A donor with mass ratio 0.1, m = 1, odd in z: from a local energy fitted at a few configurations to a proof

An electron moves at distance r from a charge 1 fixed at the origin, and at distance ρ from the z axis. Its mass is 0.1 along z and 1 across, so throughout, the z terms of ∇² and of products of gradients are divided by 0.1. E is the lowest level with angular momentum 1 about the z axis that is odd in z. In the crystal's effective atomic units
  H = −∇²/2 + V, with V = −1/r.
A large variational calculation gives E ≈ −0.0160289 (computed), and the continuum for this symmetry starts at 0. The task is to prove a lower bound without a basis set.

The configurations are 0 ≤ ρ ≤ r. The lowest state is unique and has no nodes beyond those that its symmetry forces, so it is χ times a function of r and ρ, where χ = (x + iy)z. As ∇²χ = 0, ∇²(χf) = χΔf, where Δf = ∇²f + 2∇χ·∇f/χ. Then
  |∇r|² = 10 − 9ρ²/r², |∇ρ|² = 1, ∇r·∇ρ = ρ/r, Δr = 24/r + 9ρ²/r³, Δρ = 3/ρ.

The local energy of φ = χ exp(−S) is
  W = Hφ/φ = V + ΔS/2 − |∇S|²/2.
For any state ψ of this form, integration by parts gives ⟨ψ|H − W|ψ⟩ = ∫|∇ψ − ψ∇φ/φ|²/2 ≥ 0, so E ≥ inf W (Barta's inequality). Here S must be finite inside the region. It may have cusps, but no kink across a surface, which would add a delta function to W. It is easy to choose the coefficients that maximize the lowest W on a sample of configurations, but that proves nothing, since the optimum tends to push W down wherever it is not sampled. So minimize W numerically to find a counterexample, a simple configuration where W is lower, add it to the sample, and optimize again. The coefficients are rounded one at a time, optimizing the rest again. Rounding can lower W a little. The final bound is a round number just below inf W, and its gap to E comes from the printed numbers. Where W can diverge, the constraint is that its leading coefficient is not negative. Limits are for ε → 0⁺.

Take S = αr + β ln(50 + ρ) + γρ²/(30 + r), for which
  W = (12α − 1)/r + 9αρ²/(2r³) + 4γ/(30 + r) − 14γρ²/(r(30 + r)²) − 9γρ⁴/(2r³(30 + r)²) − 9γρ⁴/(r²(30 + r)³) + 10γρ²/(30 + r)³ + 3β/(2ρ(50 + ρ)) − β/(2(50 + ρ)²) − 5(α − γρ²/(30 + r)²)² − (2γρ/(30 + r) + β/(50 + ρ))²/2 − ρ(2γρ/(30 + r) + β/(50 + ρ))(α − γρ²/(30 + r)²)/r + 9ρ²(α − γρ²/(30 + r)²)²/(2r²).
The last two terms of S were picked by scanning about 45 simple ones, with constants sized from the variational wave function. That scan already optimized S over all configurations, and proved E ≥ −0.01774 with
  S = 0.05911r + 3.9 ln(50 + ρ) + 0.067ρ²/(30 + r).
Here the coefficients are found again from a sample, and the known optimum's gap to E sets how finely to round, and when to stop.

Begin with a sample of typical configurations, drawn at random from the variational wave function and moved to the nearest points of a coarse grid:
  r = 14, ρ = 10 (at 46° to the axis): W ≈ −0.07143 + 1.021α + 0.002361β + 0.03713γ − (1.644α + 0.00362β + 0.01378γ)² − (0.01122β + 0.3059γ)²
  r = 30, ρ = 20 (at 42° to the axis): W = −3α² − αβ/105 + 2αγ/9 − β²/9800 − 8βγ/945 − 17γ²/81 + 7α/15 + 19β/19600 + γ/54 − 1/30
  r = 50, ρ = 10 (at 12° to the axis): W ≈ −0.02 + 0.2436α + 0.002361β + 0.04745γ − (2.195α + 0.0007591β − 0.02292γ)² − (0.01176β + 0.1764γ)²
  r = 24, ρ = 4 (at 10° to the axis): W ≈ −0.04167 + 0.5052α + 0.006773β + 0.07184γ − (2.208α + 0.0006989β − 0.006523γ)² − (0.01308β + 0.1046γ)²

Round 1. The best coefficients for the sample are about γ = 0.099, β = 1.5 and α = 0.061, and the lowest W in it is then −0.01582. That is above the computed E, so W must be lower somewhere else.
A counterexample is r = 2ε, ρ = ε (at the origin, at 30° to the axis), where
  εW → 6.5625α + 0.03β − 0.5.
With these coefficients that is −0.055, so W → −∞. Add it to the sample.

Round 2. The best coefficients for the sample are about γ = 0.045, β = 3.3 and α = 0.0618, and the lowest W in it is then −0.01604.
A counterexample is r = 1/ε + 50, ρ = 50 (far away, along the axis), where
  W → −5α² − β²/20000 + β/4000.
With these coefficients that is −0.01882. Add it to the sample.

Round 3. The best coefficients for the sample are about γ = 0.0013, β = 4.6 and α = 0.0579, and the lowest W in it is then −0.01667.
A counterexample is r = 18, ρ = 9 (at 30° to the axis), where
  W ≈ −0.055556 + 0.72917α + 0.0026812β + 0.059469γ − (1.9685α + 0.0021525β − 0.02158γ)² − (0.01179β + 0.26085γ)².
With these coefficients that is −0.01924. Add it to the sample.

Round 4. The best coefficients for the sample are about γ = 0.071, β = 3.76 and α = 0.0591, and the lowest W in it is then −0.01723.
A counterexample is r = 1.7ε, ρ = ε (at the origin, at 36° to the axis), where
  εW → 39180α/4913 + 0.03β − 10/17.
With these coefficients that is −0.0041, so W → −∞. Add it to the sample.

Round 5. The best coefficients for the sample are about γ = 0.067, β = 3.9 and α = 0.0591, and the lowest W in it is then −0.01725.
A counterexample is r = 1.66ε, ρ = ε (at the origin, at 37° to the axis), where
  εW tends to about 8.212674α + 0.03β − 0.6024096.
With these coefficients that is −0.000041, so W → −∞. Add it to the sample.

Round 6. The best coefficients for the sample are about γ = 0.067, β = 3.9 and α = 0.05911, and the lowest W in it is then −0.01726.
A counterexample is r = 50, ρ = 50 (perpendicular to the axis), where
  W ≈ −0.02 + 0.33α + 0.00025β − 0.0896γ − (0.707α + 0.00707β + 0.608γ)².
With these coefficients that is −0.01764. Add it to the sample.

Round 7. The best coefficients for the sample are about γ = 0.065, β = 3.96 and α = 0.059, and the lowest W in it is then −0.01730.
A counterexample is r = 27, ρ = 14 (at 31° to the axis), where
  W ≈ −0.03704 + 0.4893α + 0.001552β + 0.04421γ − (1.947α + 0.002081β − 0.05203γ)² − (0.01085β + 0.3411γ)².
With these coefficients that is −0.01773. Add it to the sample.

Round 8. The best coefficients for the sample are about γ = 0.068, β = 3.8 and α = 0.0597, and the lowest W in it is then −0.01763.
A counterexample is r = 770, ρ = 70 (at 5° to the axis), where
  W ≈ −0.0012987 + 0.015633α + 0.00014385β + 0.0049554γ − (2.2277α + 0.00017003β − 0.013485γ)² − (0.0058901β + 0.12369γ)².
With these coefficients that is −0.01805. Add it to the sample.

Round 9. The best coefficients for the sample are about γ = 0.067, β = 3.92 and α = 0.0591, and the lowest W in it is then −0.01774.
No configuration is much lower now. With S = 0.0591r + 3.92 ln(50 + ρ) + 0.067ρ²/(30 + r), the inequality W ≥ −0.0178, with its denominators cleared, was verified rigorously for all configurations by Bernstein subdivision. That proves E ≥ −0.0178, which leaves a gap of 0.0018 to the computed E. This bound is worse than the −0.01774 that the scan had already proved. Without rounding, the lowest W in the sample could reach −0.01769 (computed). So no coefficients can give more than about that, and the rest of the gap needs more terms.